Proving Temple's hypothesis for ¹Σg⁺, ³Σu⁺ and ¹Σu⁺ in H₅³⁺ (line, R = 1.25 bohr)

Two electrons move in the continuum around fixed nuclei: H(1), H(2), H(3), H(4) and H(5) lie on a line in that order, with spacing R, where R = 1.25. In atomic units Ĥ = h₁ + h₂ + 1/r₁₂, with h = −∇²/2 − 1/r_H(1) − 1/r_H(2) − 1/r_H(3) − 1/r_H(4) − 1/r_H(5). Energies omit the nuclear repulsion, 4·1/1.25 + 3·1/2.5 + 2·1/3.75 + 1/5 ≈ 5.133. The point group is D∞h, of whose rotations about the z axis only multiples of 45° are used to sort the states. In each of the sectors ¹Σg⁺ (totally symmetric), ³Σu⁺ (transforming like z) and ¹Σu⁺, the levels are E₀ ≤ E₁ ≤ …, with each multiplet counted once. How much repulsion must a bound on E₁ keep for Temple's inequality to bound E₀?

Bounds are rounded outwards (lower ones and ρ down, upper ones up). Gaps and widths come from the printed numbers, and the gaps are rounded up.

For a normalized ψ of K symmetrized correlated Gaussians, λ = ⟨Ĥ⟩ is an upper bound and r = (Ĥ − λ)ψ is the residual. If λ < ρ ≤ E₁, then (Ĥ − E₀)(Ĥ − ρ) ≥ 0, which gives Temple's E₀ ≥ λ − ‖r‖²/(ρ − λ). Even with half its kinetic energy, h is certified to stay above −3.7. So with T the electrons' kinetic energy and any s > 0, Ĥ + c ≥ (T + s)/2 for c = 7.4 + s/2. Dividing the product by Ĥ + c discounts the residual's short wavelengths, and gives the weighted bound E₀ ≥ λ − μ(ρ + c)/(ρ − λ) for a certified μ ≥ 2⟨r|(T + s)⁻¹|r⟩. Both norms are rounded up far enough to cover the rounding of λ.

The states of h below −0.595 are counted by the eigenvalues above 1 of its Birman–Schwinger kernel. Expanding that in 1425 Sturmians, with a bound on the rest, shows that eigenvalue number 29 is at most 0.983, so there are only 28: 6×σg + 4×σu + 3×πu + 2×πg + 2×δg + δu + φu. Gaussian orbitals |i⟩ approximate those, and πu + σu + 2×σg + πg more allow for correlation. Bounds on their residuals prove h ≥ Σ eᵢ|i⟩⟨i| − 0.595(1 − P), where P projects on all 35. These are the main ones used below, with their radius about the centre of charge, their mean inverse distance from each kind of centre (which shows where they sit) and their e:

orbital | √⟨r²⟩ | ⟨1/r_H(1)⟩ | ⟨1/r_H(2)⟩ | ⟨1/r_H(3)⟩ | e
1σg | 1.35 | 0.46 | 0.86 | 1.15 | −2.8696
1σu | 1.96 | 0.62 | 0.85 | 0.62 | −2.4248
2σg | 2.36 | 0.70 | 0.59 | 0.72 | −1.9210
2σu | 2.9 | 0.60 | 0.58 | 0.51 | −1.3907
3σg | 2.9 | 0.32 | 0.43 | 0.45 | −1.2494
4σg | 3.9 | 0.37 | 0.41 | 0.49 | −0.9634
3σu | 3.7 | 0.37 | 0.34 | 0.32 | −0.9508
4σu | 5.3 | 0.27 | 0.28 | 0.26 | −0.7172

Without repulsion a configuration has its bare energy, the sum of its e. A state with an electron outside P is only known to lie above −2.8696 − 0.595 = −3.4646, a ceiling on every bound from these orbitals. Bazley's projection restores part of the repulsion: by Cauchy–Schwarz, 1/r₁₂ is at least the operator that is (Q r₁₂ Q)⁻¹ on a set Q of configurations and 0 elsewhere, so that replacement lowers every level. A bound is set either by an eigenvalue of the matrix inside Q or by something left outside. Q starts from the lowest two configurations. Each later step adds the lowest one outside if that holds the bound down, and otherwise the one that gains most at that step. The first few give a certificate: with their bare energies D on a diagonal and a rounded matrix M ≥ Q r₁₂ Q, completing squares in D + M⁻¹ − x leaves as many negative ones as there are eigenvalues below x. That is done with the exact M⁻¹ and shown rounded, without terms under 0.0005, and rounding M and x can leave it a little below the table's row for the same configurations. The conclusions use each table's last row, and not these short certificates. Each table also shows how far below λ the two bounds on E₀ fall with that ρ, rounded up.

¹Σg⁺ has 8·9/2 (σg⊗σg) + 5·6/2 (σu⊗σu) + 4·5/2 (πu⊗πu) + 3·4/2 (πg⊗πg) + 2·3/2 (δg⊗δg) + 1·2/2 (δu⊗δu) + 1·2/2 (φu⊗φu) = 72 configurations. With K = 256 (65 s), λ = −5.0773522, ‖r‖² = 0.0162, s = 1, c = 7.9 and μ = 3.09×10⁻⁶.

added to Q | its bare energy | ρ set by | ρ | ρ − λ | Temple gap | weighted gap
nothing |  | (1σu)² | −4.850 | 0.2273522 | 0.0713 | 0.0000415
(1σg)² | −2.8696 − 2.8696 = −5.7392 | (1σu)² | −4.850 | 0.2273522 | 0.0713 | 0.0000415
(1σu)² | −2.4248 − 2.4248 = −4.8496 | 1σg 2σg | −4.791 | 0.2863522 | 0.0566 | 0.0000336
1σg 2σg | −2.8696 − 1.9210 = −4.7906 | Q's matrix | −4.450 | 0.6273522 | 0.0259 | 0.0000170
1σu 2σu | −2.4248 − 1.3907 = −3.8155 | Q's matrix | −4.430 | 0.6473522 | 0.0251 | 0.0000166
(2σg)² | −1.9210 − 1.9210 = −3.8420 | Q's matrix | −4.418 | 0.6593522 | 0.0246 | 0.0000164
2σg 4σg | −1.9210 − 0.9634 = −2.8844 | Q's matrix | −4.414 | 0.6633522 | 0.0245 | 0.0000163
all 72 |  | Q's matrix | −4.388 | 0.6893522 | 0.0236 | 0.0000158

Dropping the repulsion already gives ρ > λ. For the first three, with x = −4.451:

rows of M | rows of M⁻¹, to four decimals | diagonal of D + M⁻¹ − x
1.724  −0.490  0.486 | 0.6356  0.0968  −0.0994 | −0.6526
−0.490  2.441  −0.757 | 0.0968  0.4694  0.1300 | 0.0708
0.486  −0.757  2.371 | −0.0994  0.1300  0.4837 | 0.1441

The quadratic form is about −0.653(v₁ − 0.148v₂ + 0.152v₃)² + 0.159(v₃ + 0.724v₂)² + 0.0016v₂². Outside Q nothing is below 1σg 3σg at −4.1190, so E₁ ≥ −4.451, against the table's −4.450.

³Σu⁺ has 8·5 (σg⊗σu) + 4·3 (πu⊗πg) + 2·1 (δg⊗δu) = 54 configurations. With K = 256 (81 s), λ = −4.8820259, ‖r‖² = 0.0171, s = 1, c = 7.9 and μ = 2.32×10⁻⁶.

added to Q | its bare energy | ρ set by | ρ | ρ − λ | Temple gap | weighted gap
nothing |  | 1σu 2σg | −4.346 | 0.5360259 | 0.0320 | 0.0000154
1σg 1σu | −2.8696 − 2.4248 = −5.2944 | 1σu 2σg | −4.346 | 0.5360259 | 0.0320 | 0.0000154
1σu 2σg | −2.4248 − 1.9210 = −4.3458 | 1σg 2σu | −4.261 | 0.6210259 | 0.0276 | 0.0000136
1σg 2σu | −2.8696 − 1.3907 = −4.2603 | Q's matrix | −4.024 | 0.8580259 | 0.0200 | 0.0000105
2σg 2σu | −1.9210 − 1.3907 = −3.3117 | Q's matrix | −4.002 | 0.8800259 | 0.0195 | 0.0000103
1σu 4σg | −2.4248 − 0.9634 = −3.3882 | Q's matrix | −3.998 | 0.8840259 | 0.0194 | 0.0000103
2σu 4σg | −1.3907 − 0.9634 = −2.3541 | Q's matrix | −3.995 | 0.8870259 | 0.0193 | 0.0000103
all 54 |  | Q's matrix | −3.985 | 0.8970259 | 0.0191 | 0.0000102

Dropping the repulsion already gives ρ > λ. For the first three, with x = −4.026:

rows of M | rows of M⁻¹, to four decimals | diagonal of D + M⁻¹ − x
2.66  −0.75  0.43 | 0.4074  0.0846  −0.0469 | −0.8610
−0.75  3.36  −0.45 | 0.0846  0.3215  0.0371 | 0.0017
0.43  −0.45  2.92 | −0.0469  0.0371  0.3551 | 0.1208

The quadratic form is about −0.861(v₁ − 0.098v₂ + 0.055v₃)² + 0.123(v₃ + 0.263v₂)² + 0.0015v₂². Outside Q nothing is below 1σg 3σu at −3.8204, so E₁ ≥ −4.026, against the table's −4.024.

¹Σu⁺ has 8·5 (σg⊗σu) + 4·3 (πu⊗πg) + 2·1 (δg⊗δu) = 54 configurations. With K = 256 (84 s), λ = −4.6066538, ‖r‖² = 0.0193, s = 1, c = 7.9 and μ = 4.48×10⁻⁶.

added to Q | its bare energy | ρ set by | ρ | ρ − λ | Temple gap | weighted gap
nothing |  | 1σu 2σg | −4.346 | 0.2606538 | 0.0741 | 0.0000611
1σg 1σu | −2.8696 − 2.4248 = −5.2944 | 1σu 2σg | −4.346 | 0.2606538 | 0.0741 | 0.0000611
1σu 2σg | −2.4248 − 1.9210 = −4.3458 | 1σg 2σu | −4.261 | 0.3456538 | 0.0559 | 0.0000472
1σg 2σu | −2.8696 − 1.3907 = −4.2603 | Q's matrix | −3.925 | 0.6816538 | 0.0284 | 0.0000262
1σu 4σg | −2.4248 − 0.9634 = −3.3882 | Q's matrix | −3.910 | 0.6966538 | 0.0278 | 0.0000257
2σg 2σu | −1.9210 − 1.3907 = −3.3117 | Q's matrix | −3.906 | 0.7006538 | 0.0276 | 0.0000256
1σg 4σu | −2.8696 − 0.7172 = −3.5868 | Q's matrix | −3.903 | 0.7036538 | 0.0275 | 0.0000255
all 54 |  | Q's matrix | −3.876 | 0.7306538 | 0.0265 | 0.0000247

Dropping the repulsion already gives ρ > λ. For the first three, with x = −3.925:

rows of M | rows of M⁻¹, to four decimals | diagonal of D + M⁻¹ − x
1.673  −0.316  0.560 | 0.6479  0.0646  −0.1134 | −0.7215
−0.316  2.057  −0.633 | 0.0646  0.5284  0.1051 | 0.1076
0.560  −0.633  2.838 | −0.1134  0.1051  0.3982 | 0.0629

The quadratic form is about −0.721(v₁ − 0.090v₂ + 0.157v₃)² + 0.113(v₂ + 0.837v₃)² + 0.0012v₃². Outside Q nothing is below 1σg 3σu at −3.8204, so E₁ ≥ −3.925.

Below, E₀ is enclosed by λ and the smallest gap. Separate Ritz calculations bound E₁ from above. The width of E₀'s enclosure is given relative to the ionization energy (the ion's ground energy, from a separate trial function, less this level's upper bound: −2.869 + 5.077 = 2.208 for ¹Σg⁺, −2.869 + 4.882 = 2.013 for ³Σu⁺, −2.869 + 4.606 = 1.737 for ¹Σu⁺).

sector | leading configurations of E₀ → E₁ (uncertified) | E₀ | width | E₁ | E₁ − E₀
¹Σg⁺ | (1σg)² (89%) → (1σu)² (57%) | [−5.0773680, −5.0773522] | 0.00072% | [−4.388, −4.362] | [0.689, 0.716]
³Σu⁺ | 1σg 1σu (97%) → 1σu 2σg (90%) | [−4.8820361, −4.8820259] | 0.00051% | [−3.985, −3.973] | [0.897, 0.910]
¹Σu⁺ | 1σg 1σu (91%) → 1σg 2σu (50%) | [−4.6066785, −4.6066538] | 0.0014% | [−3.876, −3.834] | [0.730, 0.773]

The lowest triplet is ³Σu⁺, as the same methods give ³Σg⁺ ≥ −4.3714, ³Πu ≥ −4.0143, ³Πg ≥ −3.7405 and at least −3.5435 in every other sector.